A biaxial molecular magnet of spin 6 in a tilted field: bounds from sums of squares

A giant spin has the anisotropy D S_z² + E′(S_x² − S_y²), with D = −1 and E′ = −0.1, so that z is its easy axis and y its hard one. The Zeeman field is (6, 0, 6). On the 13 states of S = 6, with [S_x, S_y] = iS_z,
H = −0.1 S_x² + 0.1 S_y² − S_z² − 6 S_x − 6 S_z.
Bound the lowest eigenvalue E.

Bounds are rounded outwards (lower ones down, upper ones up). Gaps and percentages come from the printed numbers, unless stated otherwise.

A coherent state along the unit vector n has ⟨S_x²⟩ = 33 n_x² + 3, so ⟨H⟩ = −3.3 n_x² + 3.3 n_y² − 33 n_z² − 36 n_x − 36 n_z − 3. At n = (0.367, 0, √0.865311), E ≤ −78.6996. At the unrounded minimum the curvatures of ⟨H⟩/S are 15.017 and 18.550, so harmonic fluctuations would lower its −78.69969 by (√18.550 − √15.017)²/4, to −78.74630 (uncertified). With m the projection on the unrounded best n, the states m = 5 and 4 lie 16.8 and 31.9 above m = 6, and |⟨6|H|4⟩| ≈ 1.30. Mixing m ≥ 4 gives E ≤ −78.75312, m ≥ 2 gives E ≤ −78.75387 and m ≥ −2 gives E ≤ −78.75388.

Berezin–Lieb. H is an integral over coherent-state projectors, which resolve the identity, of a function found by S_x → 7 n_x and S_x² → 7·7.5 n_x² − 3.5. So E is at least that function's minimum on the sphere. The function is −5.25 n_x² + 5.25 n_y² − 52.5 n_z² − 42 n_x − 42 n_z + 3.5. Adding 74.55 (n² − 1) and completing squares, E ≥ 3.5 − 74.55 − 21²/69.3 − 21²/22.05 ≥ −97.4137.

Real squares. Adding 1.49 times the Casimir S_x² + S_y² + S_z² = 42 gives H + 62.58 = 1.39 S_x² + 1.59 S_y² + 0.49 S_z² − 6 S_x − 6 S_z. Completing each square, E ≥ −62.58 − 3²/1.39 − 3²/0.49 ≥ −87.4222. Equality would need the sharp values S_x ≈ 2.16, S_y = 0 and S_z ≈ 6.12, against ΔS_x ΔS_y ≥ |⟨S_z⟩|/2 ≈ 3.06.

Complex squares are positive too, and bring in the commutators:
A = 1.3147 S_x + 1.3772 iS_y − 2.9136, A†A = 1.72843609 S_x² + 1.89667984 S_y² − 7.66101984 S_x − 1.81060484 S_z + 8.48906496,
B = 0.4147 S_z − 0.1728 iS_y − 2.3114, B†B = 0.02985984 S_y² + 0.17197609 S_z² − 0.07166016 S_x − 1.91707516 S_z + 5.34256996.
With 1.4147 times the Casimir,
H + 59.4174 = 1.3147 S_x² + 1.5147 S_y² + 0.4147 S_z² − 6 S_x − 6 S_z = A†A/1.3147 + B†B/0.4147 + r S_y² − 2.9136²/1.3147 − 2.3114²/0.4147,
where r = 1.5147 − 1.3772²/1.3147 − 0.1728²/0.4147 ≈ 2.5×10⁻⁵ > 0. So E ≥ −59.4174 − 2.9136²/1.3147 − 2.3114²/0.4147 ≥ −78.7575.

Diagonalization gives E ≤ −78.753888, which is about 0.0542 below the best coherent state's −78.69969. Gaps are shares of that 0.0542. The ground state's unrounded moments give ⟨A†A/1.3147⟩ ≈ 0.00043, ⟨B†B/0.4147⟩ ≈ 0.0030 and ⟨r S_y²⟩ ≈ 6.8×10⁻⁵. The harmonic estimate is too high by 14%. The best sums of squares of polynomials of degree d in the spin give these bounds, beside the (uncertified) moments of their dual solutions. Each row has its own certificate, which isn't printed, so d = 1 can beat the rounded squares above.
d | operators | E ≥ | gap | ⟨S_x²⟩ | ⟨S_y²⟩ | ⟨S_z²⟩ | ⟨S_x⟩ | ⟨S_z⟩ | time
1 | 4 | −78.757344 | 6.4% | 7.83 | 2.66 | 31.51 | 2.22 | 5.57 | 20 ms
2 | 9 | −78.753889 | 0.0018% | 7.80 | 2.68 | 31.52 | 2.21 | 5.57 | 60 ms
exact | – | −78.753889 | – | 7.80 | 2.68 | 31.52 | 2.21 | 5.57 | –

For other spins, with the linear terms multiplied by S/6, the energy, that scale and each method's gap are below. The row S = 6 uses the figures above, and the others unrounded ones.
S | E ≤ | scale | Berezin–Lieb | real squares | d = 1 | d = 2
3 | −19.8013 | 0.0306 | 32101% | 13951% | 12% | ≤0.01%
6 | −78.7538 | 0.0542 | 34428% | 15993% | 6.4% | 0.0018%
12 | −314.1925 | 0.103 | 35436% | 17045% | 3.2% | ≤0.01%
24 | −1255.1954 | 0.200 | 35896% | 17577% | 1.6% | ≤0.01%